Boundary terms in a cluster bound for the spinless t–V model on a chain with four-rings and four sites per cell at n = 1/2

Spinless fermions move on an infinite one-dimensional lattice with sites A, B, C and D in each cell. Each cell's bonds, with the far end's cell offset in brackets, are of five types:
  α: A–C
  β: A–D
  γ: B–C
  δ: A–A(1)
  ζ: D–D(1)
Coordination numbers are 4 for A, 1 for B, 2 for C, and 3 for D.

  H = Σ_bonds [−t T_ij + V q_i q_j],

with T_ij = c†_i c_j + h.c. and q_i = n_i − ½. Here t = 1 and V = −0.5. There are n = 1/2 fermions per site, or 2 per cell, and e is the ground-state energy per site.

Take the cluster A0 D0 A1 B1 C1 D1 A2 D2 D3, with sites numbered 1 to 9 in that order. Sites are named by position, so B1 is site B of cell 1. Which equalities between the means of equivalent operators raise its lower bound on e most, once the weights of H's own terms are optimized?

Bounds are rounded outwards (lower ones down, upper ones up). Gaps and percentages come from the printed numbers.

Averaging a ground state over the lattice's symmetries keeps its energy and gives equivalent terms equal means. So if a cluster operator h has the same total coefficient, for each type of term, as one cell of H, then 4e = ⟨h⟩, which is at least the lowest level λ of h over all sectors of particle number. Particle–hole symmetry makes a chemical potential unnecessary. A cluster's means refer to the lowest state of h, or to a mixture if there are several. The cluster has the bonds α 35, β 12 36 78, γ 45, δ 13 37, ζ 26 68 89. Equal weights give
  h = −(T_35 + T_45) − (1/3)(T_12 + T_26 + T_36 + T_68 + T_78 + T_89) − 0.5(T_13 + T_37) − 0.5(q_3 q_5 + q_4 q_5) − (1/6)(q_1 q_2 + q_2 q_6 + q_3 q_6 + q_6 q_8 + q_7 q_8 + q_8 q_9) − 0.25(q_1 q_3 + q_3 q_7),
and e ≥ −0.6771. The largest sector has 126 states. Some of the means that should agree are (uncertified)
  T_12 0.549, T_36 0.104, T_78 0.432;
  q_1 q_2 −0.060, q_3 q_6 0.005, q_7 q_8 −0.033;
  T_13 0.515, T_37 0.618;
  q_1 q_3 −0.056, q_3 q_7 −0.088;
  T_26 0.670, T_68 0.509, T_89 0.675;
  q_2 q_6 −0.102, q_6 q_8 −0.053, q_8 q_9 −0.106.
The optimized weights round to
  h = −T_35 − 0.06 T_12 − 0.59 T_36 − 0.35 T_78 − T_45 − 0.44 T_13 − 0.56 T_37 − 0.17 T_26 − 0.52 T_68 − 0.31 T_89 − 0.5 q_3 q_5 − 0.01 q_1 q_2 − 0.37 q_3 q_6 − 0.12 q_7 q_8 − 0.5 q_4 q_5 − 0.25 q_1 q_3 − 0.25 q_3 q_7 − 0.2 q_2 q_6 − 0.14 q_6 q_8 − 0.16 q_8 q_9.
With 0, 1, 2, … fermions the lowest levels are about −0.63, −1.77, −2.37, −2.58, −2.640, −2.640, −2.58, −2.37, −1.77, −0.63. The proved minimum gives e ≥ −2.6405/4 ≥ −0.6602. A separate certificate, not shown, has less rounded coefficients, and its own minimum over all particle numbers gives −0.6601.

Upper bounds come from trial states. Uncorrelated sites, filled at random, have energy 0. A Hartree–Fock state with about equal densities on equivalent sites gives e ≤ −0.6178. Matrix-product states of bond dimension 16, 40 and 100 give e ≤ −0.6164, −0.6201 and −0.6209. A gap is the distance from a lower bound to −0.6209, relative to the energy 0.6209 gained over the uncorrelated sites.

If operators F and G are equivalent in the lattice, a multiple of F − G may be added to h, and the best one forces ⟨F⟩ = ⟨G⟩. For the five types of operator whose means disagree most, among simple ones on up to three orbitals, imposing just the most violated relation gives
  T_39 − T_27, with mean 0.475: e ≥ −0.6457;
  q_2 T_67 − q_9 T_38, with mean 0.161: e ≥ −0.6508;
  q_7 T_23 − q_3 T_79, with mean 0.137: e ≥ −0.6506;
  q_3 q_9 − q_2 q_7, with mean 0.106: e ≥ −0.6531;
  q_7 T_28 − q_3 T_69, with mean 0.087: e ≥ −0.6551.
Each step below makes such trials and keeps the best, reoptimizing all coefficients. An arrow is a translation, and ~ another symmetry.
step | F | G | their sites | ⟨F⟩, ⟨G⟩ before | both after | lower bound | its rise as a share of the starting gap
1 | T_39 | T_27 | A1 D3 ~ D0 A2 | −0.229, −0.704 | −0.309 | −0.6457 | 37%
2 | T_58 | T_25 | C1 D2 ~ D0 C1 | −0.055, −0.139 | −0.093 | −0.6452 | 1.3%
3 | q_1 T_38 | q_7 T_23 | A0 A1 D2 ~ A2 D0 A1 | 0.098, 0.069 | 0.084 | −0.6449 | 0.8%
4 | q_7 q_9 | q_2 q_3 | A2 D3 ~ D0 A1 | 0.025, −0.008 | −0.006 | −0.6448 | 0.3%
5 | q_8 T_79 | q_2 T_16 | D2 A2 D3 → D0 A0 D1 | −0.103, −0.128 | −0.113 | −0.6446 | 0.5%
6 | q_9 T_38 | q_2 T_67 | D3 A1 D2 ~ D0 D1 A2 | 0.107, 0.089 | 0.102 | −0.6445 | 0.3%
7 | q_1 q_6 | q_7 q_9 | A0 D1 → A2 D3 | 0.001, −0.008 | −0.005 | −0.6444 | 0.3%
8 | T_39 | T_18 | A1 D3 → A0 D2 | −0.334, −0.351 | −0.340 | −0.6444 | 0%
9 | q_2 q_7 | q_3 q_9 | D0 A2 ~ A1 D3 | −0.018, −0.027 | −0.025 | −0.6443 | 0.3%

Optimizing the weights of H's terms imposes 10 relations and gives −0.6601. Whole families add to that:
family | more relations | lower bound | share of that gap closed
+ T_ij | 4 | −0.6449 | 39%
+ q_k T_ij | 42 | −0.6465 | 35%
+ q_i q_j | 11 | −0.6525 | 19%
+ the families on up to two orbitals together | 15 | −0.6447 | 39%
+ the families on up to three orbitals together | 57 | −0.6442 | 41%
The single families' largest mismatches at the optimized weights are T_39 −0.229 against T_27 −0.704; q_2 T_67 0.231 against q_9 T_38 0.070; q_3 q_9 −0.013 against q_2 q_7 −0.119.
The last row took 1 s from a warm start, and the nine chosen relations reach 99.4% of its gain over their starting point.

The gap 0.0233 of the best bound splits among the terms of H by the difference of their uncertified means:
term | coefficient per site | mean in the bound | in the best trial state | part of the gap
T_ij on α bonds | −0.25 | 0.501 | 0.472 | 0.007
q_i q_j on α bonds | −0.125 | −0.051 | −0.044 | −0.001
T_ij on β bonds | −0.25 | 0.344 | 0.346 | −0.001
q_i q_j on β bonds | −0.125 | −0.013 | −0.017 | 0.001
T_ij on γ bonds | −0.25 | 0.852 | 0.856 | −0.001
q_i q_j on γ bonds | −0.125 | −0.178 | −0.180 | 0.0003
T_ij on δ bonds | −0.25 | 0.478 | 0.439 | 0.010
q_i q_j on δ bonds | −0.125 | −0.046 | −0.038 | −0.001
T_ij on ζ bonds | −0.25 | 0.582 | 0.541 | 0.010
q_i q_j on ζ bonds | −0.125 | −0.073 | −0.062 | −0.001

Result: −0.6442 ≤ e ≤ −0.6209, a gap of 3.8%. The lower bound comes from adding the families on up to three orbitals together, by a separate certificate that is not shown.